Free energy of the Ising model with four-spin terms on the square lattice

The infinite square lattice has a site at each integer (x,y). Bonds join sites that differ by (1,0) or (0,1). Each site has a spin + or −, and δᵢⱼ is 1 for equal spins and 0 otherwise. Likewise tᵢⱼₖₗ = 1 marks four spins whose product is +. The Boltzmann weight has a factor (2/5)^δᵢⱼ for each bond and (1/3)^(tᵢⱼₖₗ) for each set of four sites that form a ring of bonds. Bound κ = lim Z^(1/N), where Z sums these weights on a rectangle of N sites with free boundaries. The free energy per site is −kT ln κ.

Bounds are rounded outwards (lower ones down, upper ones up), and the gaps between them come from the printed numbers.

Let λₙ and μₙ be the growth factors of Z per row on an open strip and on a cylinder, with rows of n sites. Building Z column by column instead uses a matrix S that is symmetric, because the weights are mirror symmetric. Rayleigh's principle for S, with half of a strip as trial vector, gives κ^(n−m) ≥ λₙ/λₘ for odd m < n, and tr Sⁿ gives κⁿ ≤ μₙ for even n (Calkin–Wilf).

Each growth factor is the top eigenvalue of a transfer matrix T. Rows equivalent under spatial symmetry or exchanging + with − form one class. Entry (i, j) sums the weights of all rows of class j that can follow one of class i.

Strip of 1, on + alone: λ₁ = 7/5.
Strip of 2, on ++, +−: 375T = [58 300; 120 145], so λ₂ = (203 + 3√16841)/750 ≈ 0.78976.
Cylinder of 2, joined both ways round, on ++, +−: 5625T = [116 4500; 720 725], so μ₂ = (841 + 3√1481209)/11250 ≈ 0.39930.
Strip of 3, on +++, ++−, +−+: 28125T = [532 4200 15750; 840 7630 5250; 2520 4200 3325] maps (51, 38, 30) to (659232, 490280, 387870), so 490280/38 ≤ 28125λ₃ ≤ 387870/30. Numerically, λ₃ ≈ 0.45923.
Cylinder of 3, on +++, ++−: 421875T = [1064 94500; 5040 69650] has the characteristic factor x² − 70714x − 402172400, so μ₃ ≈ 0.18016.
Strip of 4, on ++++, +++−, ++−+, ++−−, +−+−, +−−+: 2109375T = [5128 34800 261000 12000 675000 90000; 6960 48820 300000 52200 326250 43500; 20880 120000 122050 17400 108750 130500; 4800 104400 87000 12820 225000 270000; 43200 104400 87000 36000 80125 30000; 14400 34800 261000 108000 75000 32050] maps (41, 32, 24, 30, 19, 24) to (22932848, 17856350, 13345530, 16765200, 10522375, 13402200), so 10522375/19 ≤ 2109375λ₄ ≤ 22932848/41. Numerically, λ₄ ≈ 0.26394.

Each eigenvalue lies between a Rayleigh quotient and the largest ratio (Tv)ᵢ/vᵢ of a positive vector (Collatz–Wielandt), and what follows uses those enclosures unrounded, or the exact values. The table skips some odd n, takes the best m, and gives the least gap so far in ln κ over the estimated entropy, Δ ≈ 0.556 per site.
n | m | κ ≥ | κ ≤ | gap/Δ | time
2 | 1 | 0.5641 | 0.6320 | 20% | <0.01 s
3 | 1 | 0.5727 | – | 18% | <0.01 s
4 | 3 | 0.5747 | 0.5807 | 1.9% | <0.01 s
5 | 3 | 0.5760 | – | 1.5% | <0.01 s
6 | 5 | 0.57633 | 0.57698 | 0.20% | <0.01 s
8 | 7 | 0.576565 | 0.576647 | 0.026% | <0.01 s
10 | 9 | 0.576599 | 0.576611 | 0.0037% | 0.02 s
12 | 11 | 0.5766046 | 0.5766061 | 0.00047% | 0.04 s
14 | 13 | 0.57660535 | 0.57660556 | 6.6×10⁻⁵% | 0.2 s
16 | 15 | 0.576605458 | 0.576605488 | 9.4×10⁻⁶% | 0.5 s

Parity matters here: λ₃/λ₂ = 0.5815 exceeds κ and μ₃^(1/3) = 0.565 is below κ. The trial vector may also weight the states +, − along each side of the strip: (3, 7) lifts √(λ₅/λ₃) from 0.57603 to 0.57628.

Altogether −0.550597028 ≤ ln κ ≤ −0.550596975. With all weights raised to the powers 1 ∓ 0.001, μ₁₆ gives κ ≤ 0.577243864 and κ ≤ 0.575967917. As ln κ is convex in that power, chords to κ ≥ 0.576605458 bound its slope, the mean log weight per site: −1.10657 ≤ ⟨ln w⟩ ≤ −1.10629. So the entropy has 0.55569 ≤ ln κ − ⟨ln w⟩ ≤ 0.55598.